Traces of powers of H for a multi-spin Ising model in a transverse field on two triangles that share a side

Each site has a spin ½ with Pauli matrices X, Y, Z, and a string is a product of these. From symmetries and four moments of the spectrum, bound the lowest eigenvalue E₀ of
  (a) H = Z₁Z₂Z₃ + Z₂Z₃Z₄ − 4X₁ − 4X₂ − 4X₃ − 4X₄
  (b) H = Z₁Z₂Z₃ + Z₂Z₃Z₄ − 2X₁ − 2X₂ − 2X₃ − 2X₄
  (c) H = Z₁Z₂Z₃ + Z₂Z₃Z₄ − X₁ − X₂ − X₃ − X₄

Bounds are rounded outwards (lower ones down, upper ones up). Percentages come from the rounded numbers as printed.

(a) Let τ be the trace divided by 16, which picks out the constant term. Then τ(H) = 0 and τ(H²) = 1 + 1 + 16 + 16 + 16 + 16 = 66. The commuting pairs give
  2(Z₁Z₂Z₃)(Z₂Z₃Z₄) = 2Z₁Z₄
  2(Z₁Z₂Z₃)(−4X₄) = −8Z₁Z₂Z₃X₄
  2(Z₂Z₃Z₄)(−4X₁) = −8X₁Z₂Z₃Z₄
  2(−4X₁)(−4X₂) = 32X₁X₂
  2(−4X₁)(−4X₃) = 32X₁X₃
  2(−4X₁)(−4X₄) = 32X₁X₄
  2(−4X₂)(−4X₃) = 32X₂X₃
  2(−4X₂)(−4X₄) = 32X₂X₄
  2(−4X₃)(−4X₄) = 32X₃X₄
so H² = 66 + 2Z₁Z₄ − 8Z₁Z₂Z₃X₄ − 8X₁Z₂Z₃Z₄ + 32X₁X₂ + 32X₁X₃ + 32X₁X₄ + 32X₂X₃ + 32X₂X₄ + 32X₃X₄. Pairing equal strings, τ(H³) = 0 and τ(H⁴) = 66² + 2² + 8² + 8² + 32² + 32² + 32² + 32² + 32² + 32² = 10632.

By Samuelson's inequality, a value taken by a fraction w of a list is within √(variance·(1/w − 1)) of its mean. With w = 1/16, E₀ ≥ −√(66·15) = −3√110 ≥ −31.4643.

The string Y₁Y₂Y₃Y₄ anticommutes with every term, so −E₀ is a level of equal multiplicity, and E₀² fills at least 1/8 of the spectrum of H². For H², the variance is τ(H⁴) − τ(H²)². Here the mean is 66 and the variance is 10632 − 4356 = 6276. So E₀² ≤ 66 + √(6276·7) = 66 + 2√10983, and E₀ ≥ −16.6012.

The best mixed state proportional to (H − b)² has as its energy the lower root of τ(H²)x² − τ(H³)x − τ(H²)². From 66x² − 4356 = 0, E₀ ≤ −√66 ≤ −8.1240. To do better, take the state with X₁ = X₂ = X₃ = X₄ = 1. Only products of the fixed strings have nonzero means, so ⟨Z₁Z₂Z₃⟩ = ⟨Z₂Z₃Z₄⟩ = 0. This gives ⟨H⟩ = −4 − 4 − 4 − 4 = −16.

Hence −16.6012 ≤ E₀ ≤ −16, a gap of 3.8% of the trial energy's depth below the spectrum's mean (at 0). Numerically (uncertified) E₀ ≈ −16.0835, so the lower bound has 86% of the slack.

(b) Here τ(H²) = 1 + 1 + 4 + 4 + 4 + 4 = 18. The commuting pairs give
  2(Z₁Z₂Z₃)(Z₂Z₃Z₄) = 2Z₁Z₄
  2(Z₁Z₂Z₃)(−2X₄) = −4Z₁Z₂Z₃X₄
  2(Z₂Z₃Z₄)(−2X₁) = −4X₁Z₂Z₃Z₄
  2(−2X₁)(−2X₂) = 8X₁X₂
  2(−2X₁)(−2X₃) = 8X₁X₃
  2(−2X₁)(−2X₄) = 8X₁X₄
  2(−2X₂)(−2X₃) = 8X₂X₃
  2(−2X₂)(−2X₄) = 8X₂X₄
  2(−2X₃)(−2X₄) = 8X₃X₄
so H² = 18 + 2Z₁Z₄ − 4Z₁Z₂Z₃X₄ − 4X₁Z₂Z₃Z₄ + 8X₁X₂ + 8X₁X₃ + 8X₁X₄ + 8X₂X₃ + 8X₂X₄ + 8X₃X₄. Pairing equal strings, τ(H³) = 0 and τ(H⁴) = 18² + 2² + 4² + 4² + 8² + 8² + 8² + 8² + 8² + 8² = 744.

With w = 1/16, E₀ ≥ −√(18·15) = −3√30 ≥ −16.4317.

The string Y₁Y₂Y₃Y₄ anticommutes with every term, so E₀² fills at least 1/8 of the spectrum of H². Here the mean is 18 and the variance is 744 − 324 = 420. So E₀² ≤ 18 + √(420·7) = 18 + 14√15, and E₀ ≥ −8.4984.

From 18x² − 324 = 0, E₀ ≤ −3√2 ≤ −4.2426. To do better, start from the state with X₁ = X₂ = X₃ = X₄ = 1. With c = cos θ and s = sin θ, U = exp(iθG/2) has U†PU = cP + i·sPG if P anticommutes with G. Apply U in turn for
  G = Z₂Z₃Y₄, c₁ = 40/41, s₁ = −9/41
  G = Y₁Z₂Z₃, c₂ = 40/41, s₂ = −9/41
Only products of the fixed strings have nonzero means in the starting state, so ⟨Z₁Z₂Z₃⟩ = s₂ = −9/41, ⟨Z₂Z₃Z₄⟩ = s₁ = −9/41, ⟨X₁⟩ = c₂ = 40/41, ⟨X₂⟩ = ⟨X₃⟩ = c₁c₂ = 1600/1681, ⟨X₄⟩ = c₁ = 40/41. This gives ⟨H⟩ = −9/41 − 9/41 − 2·(40/41) − 2·(1600/1681) − 2·(1600/1681) − 2·(40/41) ≤ −8.1487.

Hence −8.4984 ≤ E₀ ≤ −8.1487, a gap of 4.3% of the trial energy's depth below the spectrum's mean (at 0). Numerically E₀ ≈ −8.1677, so the lower bound has 95% of the slack.

(c) Here τ(H²) = 1 + 1 + 1 + 1 + 1 + 1 = 6. The commuting pairs give
  2(Z₁Z₂Z₃)(Z₂Z₃Z₄) = 2Z₁Z₄
  2(Z₁Z₂Z₃)(−X₄) = −2Z₁Z₂Z₃X₄
  2(Z₂Z₃Z₄)(−X₁) = −2X₁Z₂Z₃Z₄
  2(−X₁)(−X₂) = 2X₁X₂
  2(−X₁)(−X₃) = 2X₁X₃
  2(−X₁)(−X₄) = 2X₁X₄
  2(−X₂)(−X₃) = 2X₂X₃
  2(−X₂)(−X₄) = 2X₂X₄
  2(−X₃)(−X₄) = 2X₃X₄
so H² = 6 + 2Z₁Z₄ − 2Z₁Z₂Z₃X₄ − 2X₁Z₂Z₃Z₄ + 2X₁X₂ + 2X₁X₃ + 2X₁X₄ + 2X₂X₃ + 2X₂X₄ + 2X₃X₄. Pairing equal strings, τ(H³) = 0 and τ(H⁴) = 6² + 2² + 2² + 2² + 2² + 2² + 2² + 2² + 2² + 2² = 72.

With w = 1/16, E₀ ≥ −√(6·15) = −3√10 ≥ −9.4869.

The string Y₁Y₂Y₃Y₄ anticommutes with every term, so E₀² fills at least 1/8 of the spectrum of H². Here the mean is 6 and the variance is 72 − 36 = 36. So E₀² ≤ 6 + √(36·7) = 6 + 6√7, and E₀ ≥ −4.6771.

From 6x² − 36 = 0, E₀ ≤ −√6 ≤ −2.4494. To do better, start from the state with X₁ = X₂ = X₃ = X₄ = 1. Apply U in turn for
  G = Z₂Z₃Y₄, c₁ = 24/25, s₁ = −7/25
  G = Y₁Z₂Z₃, c₂ = 24/25, s₂ = −7/25
Then ⟨Z₁Z₂Z₃⟩ = s₂ = −7/25, ⟨Z₂Z₃Z₄⟩ = s₁ = −7/25, ⟨X₁⟩ = c₂ = 24/25, ⟨X₂⟩ = ⟨X₃⟩ = c₁c₂ = 576/625, ⟨X₄⟩ = c₁ = 24/25. This gives ⟨H⟩ = −7/25 − 7/25 − 24/25 − 576/625 − 576/625 − 24/25 = −4.3232.

Hence −4.6771 ≤ E₀ ≤ −4.3232, a gap of 8.2% of the trial energy's depth below the spectrum's mean (at 0). Numerically E₀ ≈ −4.3402, so the lower bound has 95% of the slack.